A one-dimensional cluster A₃BC with contact forces

The real line holds three bosons A of mass 1, one particle B of mass 2 and one particle C of mass 1. H = Σpᵢ²/2mᵢ + Σgᵢⱼδ(xᵢ − xⱼ) over ten pairs (ħ = 1), where g(AA) = −1, g(AB) = −2, g(AC) = −4 and g(BC) = 2. Is A₃BC stable, and where is the bottom E of its spectrum?

Decimal bounds, including those on the margin of stability, are rounded outwards (lower ones down, upper ones up). Percentages come from the printed bounds.

A pair of reduced mass μ has the cusp exp(−κ|x|), with κ = −μg: κ(AA) = 1 × 1/2 = 1/2, κ(AB) = 2 × 2/3 = 4/3, κ(AC) = 4 × 1/2 = 2 and κ(BC) = −2 × 2/3 = −4/3. So A₂ is bound at −½ × 1/2 × 1 = −1/4, AB is bound at −½ × 4/3 × 2 = −4/3 and AC is bound at −½ × 2 × 4 = −4.

Hall–Post: the internal kinetic energy is the sum of the pairs' relative ones with weights (mᵢ + mⱼ)/6, and each weight divides that pair's energy. Dropping the BC repulsion leaves E ≥ −3 × (1/4)/(1/3) − 3 × (4/3)/(1/2) − 3 × 4/(1/3) = −185/4 = −46.2500.

Barta: E is at least the least Hψ/ψ of any positive ψ. The product ψ of the ten cusps cancels every δ, and decays in each gap at the rate a = Σκ of the pairs spanning it. With vᵢ = −∂ᵢ ln ψ/mᵢ, the ten orderings up to reflection have
ordering | a | v | Hψ/ψ = −Σ½mv² | probability
AAABC | 13/3, 23/3, 10, 14/3 | −13/3, −10/3, −7/3, 8/3, 14/3 | −107/3 | 0.0306
AAACB | 13/3, 23/3, 10, 8/3 | −13/3, −10/3, −7/3, 22/3, 4/3 | −139/3 | 0.0535
AABAC | 13/3, 23/3, 5, 14/3 | −13/3, −10/3, 4/3, 1/3, 14/3 | −83/3 | 0.0611
AABCA | 13/3, 23/3, 5, 13/3 | −13/3, −10/3, 4/3, 2/3, 13/3 | −79/3 | 0.0658
AACAB | 13/3, 23/3, 13/3, 8/3 | −13/3, −10/3, 10/3, 5/3, 4/3 | −71/3 | 0.1234
AACBA | 13/3, 23/3, 13/3, 13/3 | −13/3, −10/3, 10/3, 0, 13/3 | −269/9 | 0.0760
ABAAC | 13/3, 13/3, 5, 14/3 | −13/3, 0, −2/3, 1/3, 14/3 | −185/9 | 0.1081
ABACA | 13/3, 13/3, 5, 13/3 | −13/3, 0, −2/3, 2/3, 13/3 | −173/9 | 0.1165
ACAAB | 13/3, 5, 13/3, 8/3 | −13/3, −2/3, 2/3, 5/3, 4/3 | −13 | 0.1893
BAAAC | 8/3, 13/3, 5, 14/3 | −4/3, −5/3, −2/3, 1/3, 14/3 | −43/3 | 0.1757
The least value, in AAACB, proves E ≥ −139/3 ≥ −46.3334. The probabilities go as 1/Πa, and averaging with their unrounded values gives E ≤ −239155/11059 ≤ −21.6253.

The v need not be a gradient. Squaring ∂ᵢ + mᵢvᵢ proves E ≥ −max Σ½mv² whenever the separation speeds of two neighbours, before and after their exchange, add up to at least −2g: 2 for AA, 4 for AB, 8 for AC and −4 for BC. The optimum rounds to this, with v reversed and negated in mirror images.
ordering | v | Σ½mv²
AAABC | −3.72, −2.72, −1.72, 2.54, 3.11 | 23.38525
AAACB | −3.27, −2.27, −1.27, 5.31, 0.74 | 23.375
AABAC | −3.91, −2.91, 0.82, 0.56, 4.62 | 23.3795
AABCA | −4.03, −3.03, 1.24, 0.32, 4.26 | 23.3735
AACAB | −4.38, −3.38, 1.07, 2.49, 2.1 | 23.3869
AACBA | −3.74, −2.74, 2.83, −0.25, 4.14 | 23.38435
ABAAC | −4.1, −0.7, −0.43, 0.57, 5.34 | 23.4077
ABACA | −4.43, −0.57, −0.84, 1.59, 4.82 | 23.3704
ACAAB | −5.06, −2.49, 1.06, 2.06, 2.2 | 23.42545
BAAAC | −2.14, −1.54, −0.54, 0.46, 5.89 | 23.36305
In ACAAB, for instance, AC has 2.57 + 5.43 = 8 with CAAAB, CA has 3.55 + 4.45 = 8 with AACAB, AA has 2 × 1 = 2 and AB has 0.14 + 3.86 = 4 with ACABA. Hence E ≥ −23.42545.

For an upper bound, let the rate in a gap depend freely on the two groups that it separates: a = 4.3 for A–A₂BC, 3.5 for B–A₃C, 5.1 for C–A₃B, 7.3 for A₂–ABC, 5.3 for AB–A₂C, 5.8 for AC–A₂B and 9.1 for BC–A₃.
ordering | probability, rounded to sum to 1 | v | Σ½mv² | contacts Σga
AAABC | 0.0477 | −4.3, −3, −1.8, 2, 5.1 | 32.37 | −4.3 − 7.3 − 18.2 + 10.2 = −19.6
AAACB | 0.0696 | −4.3, −3, −1.8, 5.6, 1.75 | 34.11 | −4.3 − 7.3 − 36.4 + 7 = −41
AABAC | 0.0749 | −4.3, −3, 0.75, 0.7, 5.1 | 27.56 | −4.3 − 14.6 − 11.6 − 20.4 = −50.9
AABCA | 0.0888 | −4.3, −3, 0.75, 1.5, 4.3 | 24.68 | −4.3 − 14.6 + 11.6 − 17.2 = −24.5
AACAB | 0.1194 | −4.3, −3, 2, 1.8, 1.75 | 20.43 | −4.3 − 29.2 − 21.2 − 7 = −61.7
AACBA | 0.0972 | −4.3, −3, 2, 0.5, 4.3 | 25.24 | −4.3 − 29.2 + 10.6 − 8.6 = −31.5
ABAAC | 0.1031 | −4.3, −0.5, −0.5, 0.7, 5.1 | 22.87 | −8.6 − 10.6 − 5.8 − 20.4 = −45.4
ABACA | 0.1223 | −4.3, −0.5, −0.5, 1.5, 4.3 | 19.99 | −8.6 − 10.6 − 23.2 − 17.2 = −59.6
ACAAB | 0.1503 | −4.3, −1.5, 0.5, 1.8, 1.75 | 15.18 | −17.2 − 23.2 − 5.3 − 7 = −52.7
BAAAC | 0.1267 | −1.75, −1.8, −0.5, 0.7, 5.1 | 18.06 | −7 − 5.3 − 5.8 − 20.4 = −38.5
The unrounded entries give E ≤ −22.5365, and sums of 3, 8 and 24 such functions, with identical particles told apart and then symmetrized, give −22.5933, −22.7751 and −22.8415 (2.6 s).

Against E ≤ −22.8415, relative gaps are 102% for Hall–Post, 103% for Barta and 2.4% for the unrounded v, whose bound is −23.3858 (50 ms). Dropping the BC repulsion lowers that to −26.575. Uncertified, the optimum's multipliers (and the trial state) give probability 0.116 (0.138) to ACAAB, 0.113 (0.123) to AACAB and 0.115 (0.122) to ABACA, the trial state's three likeliest orderings, while ⟨δ⟩ is 1.90 (1.93) for AA, 2.04 (2.04) for AB, 2.60 (2.54) for AC and 1.16 (1.42) for BC.

The same bound on the fragments gives thresholds of at least −17.6667 for B + A₃C, at least −12.5647 for A + A₂BC, at least −11.1720 for AB + A₂C, at least −7.6219 for AC + A₂B, at least −7.1147 for C + A₃B, at least −5.2160 for A₂ + ABC and −1 for BC + A₃. So A₃BC is stable, by at least 5.1748, or about 23% of |E|.